Bose–Hubbard model on the honeycomb lattice at filling 1

Each site of the infinite honeycomb lattice holds any number of bosons, n = b†b. A site has 3 neighbours.
H = −Σ_⟨ij⟩ K_ij + Σ u_i, with K_ij = b_i†b_j + h.c. and u = (3/2)n(n − 1).
Bound e, the lowest energy per site at mean density ⟨n⟩ = 1.

Bounds and percentage ranges are rounded outwards (lower ends down, upper ends up). Gaps and other percentages come from the printed numbers.

Anderson's bound writes H as a sum of overlapping cluster Hamiltonians h, each at least its lowest level. A chemical potential handles the density: replacing u by v = u + 0.3n shifts e by 0.3. Each h conserves N = Σ n, so small N can be diagonalized (levels at or near the minimum are rounded down, to certified floors). For the tail of large N, h is bounded by a sum of one-site floors, since ±K_ij ≤ n_i + n_j.
A bond has h = −K₁₂ + (1/3)(v₁ + v₂). On |1, 1⟩, |2, 0⟩ (symmetrized) it is [0.2, −2; −2, 1.2]. For N = 0…4 the lowest levels are 0, −0.9, −1.3616, −1.346, −0.847. For whole n the floor is 0.5n² − 1.4n ≥ n − 2.8 on each end, so h ≥ N − 5.6, which is at least −0.6 from N = 5 on. So e ≥ −0.3 + 3/2 × (−1.3616) ≥ −2.343.

For the star of bonds around a site, let h be 0.61u + 0.29n at the centre, plus the mean of 0.39u + 0.77n − 1.5K over its 3 neighbours. For N = 0…7 the lowest levels are 0, −0.593, −0.895, −1.0334, −1.0332, −0.901, −0.639, −0.251. For whole n the floor is 0.915n² − 2.125n ≥ 0.53n − 1.74 on the centre and 0.195n² − (263/600)n ≥ 0.53n − 347/300 on each of 3 tips, so h ≥ 0.53N − 5.21, which is at least −0.97 from N = 8 on. The stars add up to H with u replaced by u + 1.06n, so e ≥ −1.06 − 1.0334 ≥ −2.094.

Trial states bound e from above. The best Gutzwiller product of one-site states that was found has probabilities P(0), P(1), … ≈ 0.262, 0.506, 0.202, 0.028, 0.002, <0.001, … with |⟨b⟩| = 0.96. From its unrounded amplitudes, on-site energy 0.8854 and hopping −2.766 give e ≤ −1.880. Products of clusters of 2 sites, holding 1/3 of the bonds, give −1.897. Those of 4 sites, holding 1/2 of the bonds, give −1.907.

In the table, a cluster's bonds first have equal weights within a class, each with its share of its ends. Then each u, n and bond gets its own weight. The chemical potential is optimized for every entry. Sectors up to the listed N are certified one by one, on symmetric states, which hold the lowest level by Perron–Frobenius. A double star is a bond and every bond that touches it. Gaps from the reweighted bounds to −1.907 are relative to T = 2.77, the size of the hopping energy in the cluster product.
clusters | sites | N ≤ | states in the largest sector | e ≥ (equal) | e ≥ (reweighted) | gap | seconds
bonds | 2 | 24 | 13 | −2.343 | −2.343 | 16% | 0.04
stars | 4 | 10 | 67 | −2.099 | −2.094 | 6.8% | 0.07
double stars | 6 | 15 | 2508 | −2.049 | −2.035 | 4.6% | 0.5
hexagons | 6 | 15 | 1353 | −2.056 | −2.056 | 5.4% | 0.2

Once averaged over the lattice's symmetries, a state has the same ⟨n⟩, ⟨u⟩ and ⟨K⟩ throughout each class, and reweighting exploits that. The optimum of the equally weighted double stars has these uncertified averages:
part | averages | its best share of the class's u or K
α: 2 sites of degree 3 | ⟨n⟩ = 1.00, ⟨u⟩ = 0.797 | 0.75
β: 4 sites of degree 1 | ⟨n⟩ = 1.00, ⟨u⟩ = 0.715 | 0.25
1 bond α–α | ⟨K⟩ = 1.81 | 0.36
4 bonds α–β | ⟨K⟩ = 1.89 | 0.64
After reweighting, ⟨u⟩ = 0.778 on sites and ⟨K⟩ = 1.87 on bonds. Leaving the weights of n, of u or of the bonds unoptimized gives −2.035, −2.044 or −2.045. With all weights free, also making equivalent sites agree on every P(n) up to n = 4 adds nothing visible. At the reweighted optimum (−2.035) the 6-site cluster has N = 6, and P(n) ≈ 0.239, 0.542, 0.200, 0.019, <0.001, … on a site of degree 3, against 0.257, 0.515, 0.202, 0.025, 0.001, <0.001, … in the cluster product. Thus −2.035 ≤ e ≤ −1.907, and the Gutzwiller bound is too high by 0.97% to 5.6% of T.

With the hopping scaled by s, using reweighted double stars:
s | e ≥ | Gutzwiller e ≤ | its largest |⟨b⟩|
1/4 | −0.166 | −0.062 | 0.67
1/2 | −0.690 | −0.566 | 0.89
3/4 | −1.343 | −1.201 | 0.94
5/4 | −2.745 | −2.580 | 0.97
3/2 | −3.466 | −3.293 | 0.98
2 | −4.925 | −4.740 | 0.99
As e is concave in s, the true hopping energy at s = 1 is at least (−4.925 + 1.907)/1 = −3.018 and at most (−1.907 + 0.69)/0.5 = −2.434.